Contact forces on a line: energy bounds for AAB, ABB and AABB with masses 1 : 2

Particles on a continuous line, at zero total momentum, have H = Σpᵢ²/2mᵢ − Σgᵢⱼ δ(xᵢ − xⱼ), with ħ = 1, masses m_A = 1 and m_B = 2, and couplings g_AA = 1, g_AB = 2 and g_BB = 1. Like particles are bosons. Bound the bottom E of the spectrum of AAB, ABB and AABB, and test its stability.

Bounds given as decimals are rounded outwards (lower ones down, upper ones up), and decimal values of ε down. Percentages come from the printed numbers.

Pairs. If the kinetic energy is shared out as Σaᵢⱼpᵢⱼ², with pᵢⱼ conjugate to xᵢ − xⱼ, each attractive pair contributes at least −g²/4a. With μ the reduced mass, the naive a = 1/[2μ(N − 1)], for N particles, drops the pairs' overall motion, and Hall and Post's a = (mᵢ + mⱼ)/(2μΣm) does not. Their optimized version also mixes spectators' momenta into each pᵢⱼ (particles are numbered alphabetically). Percentages are gaps to the best upper bound, relative to its size.
For AAB, the attractive pairs AA and AB get a = (1/2, 3/8) and E ≥ −1/2 + 2 × (−8/3) = −35/6 (61%), or a = (1/2, 9/16) and E ≥ −1/2 + 2 × (−16/9) = −73/18 (12%). With p₁₂ = (p₁ − p₂)/2 and p₁₃ = (p₁ − p₃)/2 − (2/9)p₂, the shares can be a = (0.36105, 0.61247), rounded down, and E ≥ −3.958 (9.3%).
For ABB, the attractive pairs AB and BB get a = (3/8, 1/4) and E ≥ 2 × (−8/3) − 1 = −19/3 (52%), or a = (9/20, 2/5) and E ≥ 2 × (−20/9) − 5/8 = −365/72 (21%). With p₁₂ = (p₁ − p₂)/2 − (1/36)p₃ and p₂₃ = (p₂ − p₃)/2, the shares can be a = (0.53553, 0.26115), rounded down, and E ≥ −4.692 (12%).
For AABB, the attractive pairs AA, AB and BB get a = (1/3, 1/4, 1/6) and E ≥ −3/4 + 4 × (−4) − 3/2 = −73/4 (89%), or a = (1/3, 3/8, 1/3) and E ≥ −3/4 + 4 × (−8/3) − 3/4 = −73/6 (26%). With p₁₂ = (p₁ − p₂)/2, p₁₃ = (p₁ − p₃)/2 − (11/70)p₂ − (3/35)p₄ and p₃₄ = (p₃ − p₄)/2, the shares can be a = (0.24875, 0.43491, 0.20142), rounded down, and E ≥ −11.444 (19%).

Orderings. Cut space into the orderings of the particles, and split each contact's g into shares y and y′ for the two orderings that meet there. In one ordering, give the particles numbers u that step up by y from left to right. Completing the squares |∂ᵢΨ + 2mᵢuᵢΨ|², with Σmu shifted to 0, absorbs those shares and leaves the energy ε = −2[Σmu² − (Σmu)²/Σm], so E ≥ min ε. One choice is y = g/2. Another is Barta's, 2mᵢuᵢ = −∂ᵢ ln ψ for ψ = exp(−Σκᵢⱼ|xᵢ − xⱼ|) with κ = μg, and then ε is ψ's local energy. Mirror images are counted together.
For AAB, κ = 1/2 (AA) and 4/3 (AB).
ordering | ε for y = g/2 | 2mu from ψ | its ε
AAB | −27/8 | −11/6, −5/6, 8/3 | −137/36
ABA | −4 | −11/6, 0, 11/6 | −121/36
Halving is limited by ABA, where u = (0, 1, 2) and E ≥ −2[6 − 4²/4] = −4 (10%). Barta's choice is limited by AAB, and gives E ≥ −137/36 (5.1%).
For ABB, κ = 4/3 (AB) and 1 (BB).
ordering | ε for y = g/2 | 2mu from ψ | its ε
ABB | −3 | −8/3, 1/3, 7/3 | −89/18
BAB | −8 | −7/3, 0, 7/3 | −49/18
Halving is limited by BAB, where u = (0, 1, 2) and E ≥ −2[9 − 5²/5] = −8 (92%). Barta's choice is limited by ABB, and gives E ≥ −89/18 (18%).
For AABB, κ = 1/2 (AA), 4/3 (AB) and 1 (BB).
ordering | ε for y = g/2 | 2mu from ψ | its ε
AABB | −27/4 | −19/6, −13/6, 5/3, 11/3 | −137/12
ABAB | −44/3 | −19/6, −1, 1/2, 11/3 | −35/4
ABBA | −27/4 | −19/6, −1, 1, 19/6 | −379/36
BAAB | −51/4 | −11/3, −1/2, 1/2, 11/3 | −251/36
Halving is limited by ABAB, where u = (0, 1, 2, 3) and E ≥ −2[24 − 10²/6] = −44/3 (52%). Barta's choice is limited by AABB, and gives E ≥ −137/12 (18%).

Best shares. Maximizing min ε, with y + y′ ≥ g at each contact, is a convex problem, whose solution is rounded here. The last column compares its multipliers with the orderings' probabilities in the best one-term trial state shown below, each rounded so that they add up to 1. For AAB:
ordering | y | ε | probability
AAB | 0.5, 1.048 | −3.620 | 0.594 / 0.579
ABA | 0.952, 0.952 | −3.626 | 0.406 / 0.421
So E ≥ −3.626, and with six decimals in y, E ≥ −3.6219 (0.050%, 0.05 s).
For ABB:
ordering | y | ε | probability
ABB | 1.274, 0.5 | −4.217 | 0.704 / 0.667
BAB | 0.726, 0.726 | −4.217 | 0.296 / 0.333
So E ≥ −4.217 (0.96%, 0.01 s).
For AABB:
ordering | y | ε | probability
AABB | 0.5, 1.331, 0.5 | −9.691 | 0.319 / 0.299
ABAB | 1.164, 0.669, 0.734 | −9.699 | 0.336 / 0.346
ABBA | 1.266, 0.5, 1.266 | −9.694 | 0.225 / 0.218
BAAB | 0.836, 0.5, 0.836 | −9.686 | 0.120 / 0.137
So E ≥ −9.699, and with six decimals in y, E ≥ −9.693 (0.39%, 0.02 s).

Upper bounds. The state exp(−Σ c × gap between neighbours) is continuous if each rate c depends only on the two groups that the gap separates, and an ordering then has weight Π1/c, as does its mirror image.
For AAB, ψ has c = 11/6 (A|AB) and 8/3 (B|AA), and the weighted mean of its ε gives E ≤ −275/76. A sum of six such terms gives −3.6201 (0.2 s).
For ABB, ψ has c = 8/3 (A|BB) and 7/3 (B|AB), and the weighted mean of its ε gives E ≤ −91/22. Rates (2.5, 2.5) give −4.166, and a sum of six such terms gives −4.177 (0.2 s).
For AABB, ψ has c = 19/6 (A|ABB), 11/3 (B|AAB), 16/3 (AA|BB) and 25/6 (AB|AB), and the weighted mean of its ε gives E ≤ −9.589. Rates (3.1, 3.9, 5.1, 4.4) give −9.635, and a sum of six such terms gives −9.655 (1.1 s).

Result. The same method bounds the fragments, whose energies are the break-up thresholds. For AAB, −3.6219 ≤ E ≤ −3.6201. The thresholds obey E(AB) ≥ −4/3 and E(AA) ≥ −1/4, so AAB is stable by at least 2.2. For ABB, −4.217 ≤ E ≤ −4.177. The thresholds obey E(AB) ≥ −4/3 and E(BB) ≥ −1/2, so ABB is stable by at least 2.8. For AABB, −9.693 ≤ E ≤ −9.655. The thresholds obey E(ABB) ≥ −4.217, E(AAB) ≥ −3.622, E(AB) + E(AB) ≥ −2.667 and E(BB) + E(AA) ≥ −0.750, so AABB is stable by at least 5.4.